The dipole moment μ_y of HPN⁻ from density matrices under an energy cap

HPN⁻ lies in the yz plane, with z pointing from P to N and H on the +y side. It has P–H = 1.63 Å, P–N = 1.55 Å and ∠HPN = 113°. Ĥ is the Coulomb Hamiltonian of 10 electrons (14 more are frozen) in 8 orbitals: 7a′² 8a′² 9a′² 2a″² 10a′² of Hartree–Fock (RHF) in aug-cc-pVDZ, and the 3 virtual combinations closest to the STO-3G space. Its rounded integrals define a finite-basis problem, not the continuum one. Energies are in mEh, with totals counted from E(RHF) = −395.703 Eh. The Fock levels are 7a′ −458 (56% on P), 8a′ −272 (51% on N), 9a′ −213 (60% on N), 2a″ −161 (57% on P), 10a′ −92 (50% on N), 3a″ 424 (56% on N), 11a′ 574 (58% on P) and 12a′ 808 (62% on P). Percentages are uncertified weights of orbitals on atoms and, below, of vectors in excitations i → a of the RHF determinant (only the largest are listed).

ψ is the lowest of 616 ¹A′ states (in Cs), and A is the dipole moment μ_y, Σqy over all charges q, about the centre of nuclear charge (in D). Operators are projected on these states. Enclose ⟨A⟩ in ψ by semidefinite programs over the 616 elements of the one- and two-electron density matrices, given the electron number N, the spin S and an upper bound U on the energy. Bounds are rounded outwards. Widths are taken from the printed bounds; other table entries, intermediate steps and diagnostics use unrounded values.

The one-electron matrix of A has the rounded eigenvalues −7.02, −2.17, −0.43, 0.28, 0.32, 0.49, 1.12, 3.12, and the frozen electrons add 4.29. Filling the unrounded ones from either end with 5 pairs gives A₋ = −13.8 ≤ A ≤ A₊ = 15. Shell by shell, RHF gives 4.286 (frozen electrons) − 2×1.320 (7a′) − 2×1.500 (8a′) + 2×1.271 (9a′) + 2×0.280 (2a″) − 2×1.108 (10a′) ≈ −0.47. Every state has ⟨O†O⟩ ≥ 0 for O ~ aa (D), a†a† (Q) and a†a (G), and ⟨O†O + OO†⟩ ≥ 0 for aaa (T1). For O ~ a†a that keep its spin and spatial symmetry, the eigenstate ψ also obeys 16 Brillouin equations ⟨[Ĥ, O]⟩ = 0 (B) and, being the lowest, stability, ⟨[O†, [Ĥ, O]]⟩ ≥ 0 (St). So ⟨A⟩ lies between the extremes of A over all density matrices that pass these tests and have ⟨Ĥ⟩ ≤ U; no gap is needed. With U = −77.42, from full CI, verified dual solutions give these intervals, whose widths are in units of 0.106, the distance from RHF's −0.469 to the uncertified true −0.575:
conditions | largest block | seconds | energy ≥ | ⟨A⟩ | width
D and occupations ≤ 2 | 24 | 0.85 | −4527 | [−13.8, 15.0] | 270
DQ | 24 | 1.4 | −475 | [−8.9, 5.4] | 130
DQG | 40 | 3.2 | −86.0 | [−1.7, 0.6] | 22
DQG + B | 40 | 2.4 | −86.0 | [−0.90, −0.23] | 6.3
DQG + T1 | 94 | 11 | −83.1 | [−1.5, 0.4] | 18
DQG + T1 + B | 94 | 10 | −83.1 | [−0.84, −0.33] | 4.8

B removes 71% of the DQG width. It cannot raise the energy bound, since the relaxed set is closed under orbital rotations. T1 takes the distance from that bound to U from 8.58 to 5.68, for which a square-root law predicts a width of 2.3×√(5.68/8.58) ≈ 1.9; it is 1.9. Keeping occupations between 0 and 2, DQG + B gives [−0.96, −0.19] without D, [−1.4, 0.1] without Q and [−6.7, 3.4] without G.

On states of this N and S, with the squares O†O sorted by O's spin, the DQG certificates read, with rounded multipliers, A + 1.7 ⪰ 0.0672(U − Ĥ) + squares, whose mean in ψ includes 49% from singlet G, 20% from triplet G and 20% from singlet Q; and 0.6 − A ⪰ 0.0638(U − Ĥ) + squares, whose mean in ψ includes 48% from singlet G, 22% from triplet G and 16% from singlet Q. DQG's extreme one-electron density matrices (uncertified) differ most in:
element | of A | at the minimum | in ψ | at the maximum
10a′–11a′ | 2.46 | −0.192 | −0.057 | 0.073
8a′–11a′ | 2.2 | −0.040 | 0.039 | 0.124
8a′–12a′ | 0.47 | 0.007 | 0.024 | 0.043
2a″–3a″ | 0.01 | 0.089 | 0.074 | 0.056
The minimum has |⟨[Ĥ, O]⟩| = 150 for the rotation of 10a′ into 11a′, and a violated doublet T1 condition, led by a(10a′) a(10a′) a(11a′). The maximum has |⟨[Ĥ, O]⟩| = 150 for the rotation of 10a′ into 11a′, and a violated doublet T1 condition, led by a(10a′) a(10a′) a(11a′).

Looser caps give these intervals, beside the extremes over genuine states under the same cap:
cap U | all ¹A′ states (uncertified) | DQG | DQG + B | DQG + B + St
none | – | [−13.8, 15.0] | [−10.2, 9.7] | [−7.2, 5.8]
0 (RHF) | [−4.0, 2.7] | [−4.3, 2.9] | [−1.9, 0.6] | [−1.9, 0.6]
−73.0 (CISD) | [−1.4, 0.2] | [−2.0, 0.8] | [−0.99, −0.16] | [−0.99, −0.16]
−77.42 (full CI) | [−0.603, −0.547] | [−1.7, 0.6] | [−0.90, −0.23] | [−0.90, −0.23]

Under the RHF and CISD caps, DQG + B gives a narrower interval than perfect knowledge of which density matrices belong to states would. With no cap, B and St leave 45% of DQG's interval, and B alone 69%. Every interval contains the RHF value, −0.469, so the direction of the correlation shift is not decided. ⟨A⟩ is negative, as DQG + B is the first to prove.